Bazley's bounds for Hooke's atom

Two electrons in ℝ³ have H = ½(p₁² + p₂² + r₁² + r₂²) + V in oscillator units, with V = 10/r at distance r. In atomic units that is ω = 1/100. E is the third level with relative angular momentum 1 (a triplet) and an unexcited centre of mass.

Bounds are rounded outwards (lower ones down, upper ones up). Gaps and other percentages come from the printed numbers.

Write the state as f(r) times the free r exp(−r²/4). On f, H = 4 + K + V, and means ⟨…⟩ have the weight r⁴ exp(−r²/2). Here Krᵏ = k rᵏ − k(k + 3) rᵏ⁻², so Kr² = −10 + 2r² and Kr⁴ = −28r² + 4r⁴. ⟨Krᵏ⟩ = 0 and ⟨r⟩ = μ = (8/3)√(2/π) ≈ 2.127692 give ⟨r²⟩ = 5, ⟨r³⟩ = 6μ, ⟨r⁴⟩ = 35, ⟨r⁵⟩ = 48μ, ⟨r⁶⟩ = 315, ⟨r⁷⟩ = 480μ, ⟨r⁸⟩ = 3465 and ⟨r⁹⟩ = 5760μ.

K has eigenfunctions f₀ = 1, f₁ = 1 − (1/5)r² and f₂ = 1 − (2/5)r² + (1/35)r⁴, at 0, 2 and 4, and ⟨f₁²⟩ = ⟨1 − (2/5)r² + (1/25)r⁴⟩ = 1 − 2 + 7/5 = 2/5 and ⟨f₂²⟩ = ⟨1 − (4/5)r² + (38/175)r⁴ − (4/175)r⁶ + (1/1225)r⁸⟩ = 1 − 4 + 38/5 − 36/5 + 99/35 = 8/35. If P projects on the first n, Schwarz's inequality gives Bazley's V ≥ P(PV⁻¹P)⁻¹P. K plus this smaller operator is an n × n matrix with all other levels untouched, so its levels are lower bounds. V⁻¹ = r/10 needs
⟨f₀|r|f₀⟩ = ⟨r⟩ = μ
⟨f₀|r|f₁⟩ = ⟨r − (1/5)r³⟩ = μ − (6/5)μ = −(1/5)μ
⟨f₁|r|f₁⟩ = ⟨r − (2/5)r³ + (1/25)r⁵⟩ = μ − (12/5)μ + (48/25)μ = (13/25)μ
⟨f₀|r|f₂⟩ = ⟨r − (2/5)r³ + (1/35)r⁵⟩ = μ − (12/5)μ + (48/35)μ = −(1/35)μ
⟨f₁|r|f₂⟩ = ⟨r − (3/5)r³ + (19/175)r⁵ − (1/175)r⁷⟩ = μ − (18/5)μ + (912/175)μ − (96/35)μ = −(23/175)μ
⟨f₂|r|f₂⟩ = ⟨r − (4/5)r³ + (38/175)r⁵ − (4/175)r⁷ + (1/1225)r⁹⟩ = μ − (24/5)μ + (1824/175)μ − (384/35)μ + (1152/245)μ = (433/1225)μ.
Normalized, V⁻¹ ≈ [[0.2128, −0.06728, −0.01272], [−0.06728, 0.2766, −0.09248], [−0.01272, −0.09248, 0.3290]], which is inverted before rounding.
For n = 3, inverting and adding K gives [[5.2017, 1.4708, 0.6144], [1.4708, 6.4062, 1.2953], [0.6144, 1.2953, 7.4270]], with third eigenvalue 8.833. Merging all its eigenvalues, 4.197, 6.004 and 8.833, with the untouched 6, 8, … leaves E − 4 ≥ 6.004.

Rayleigh–Ritz in the same functions gives upper bounds. Here are the bounds on E − 4, with gaps relative to V's shift of this level, about 3.84.
n | lower | upper | gap
3 | 6.004 | 10.301 | 112%
4 | 7.837 | 7.873 | 0.94%
8 | 7.83938 | 7.83978 | 0.010%
16 | 7.83950 | 7.83963 | 0.0034%
32 | 7.839564 | 7.839596 | 0.00083%
The last step divides the gap by 0.0034/0.00083 ≈ 4.1 ≈ 2^2.0, and 76% of the rest is the lower bound's, measured from the middle of the final enclosure. Even functions miss the cusp f′(0)/f(0) = 5/2. Inner projections and Rayleigh–Ritz on 12 powers of r, odd ones included (70 ms), give 7.83958828610 ≤ E − 4 ≤ 7.83958828611. Altogether 11.83958828610 ≤ E ≤ 11.83958828611.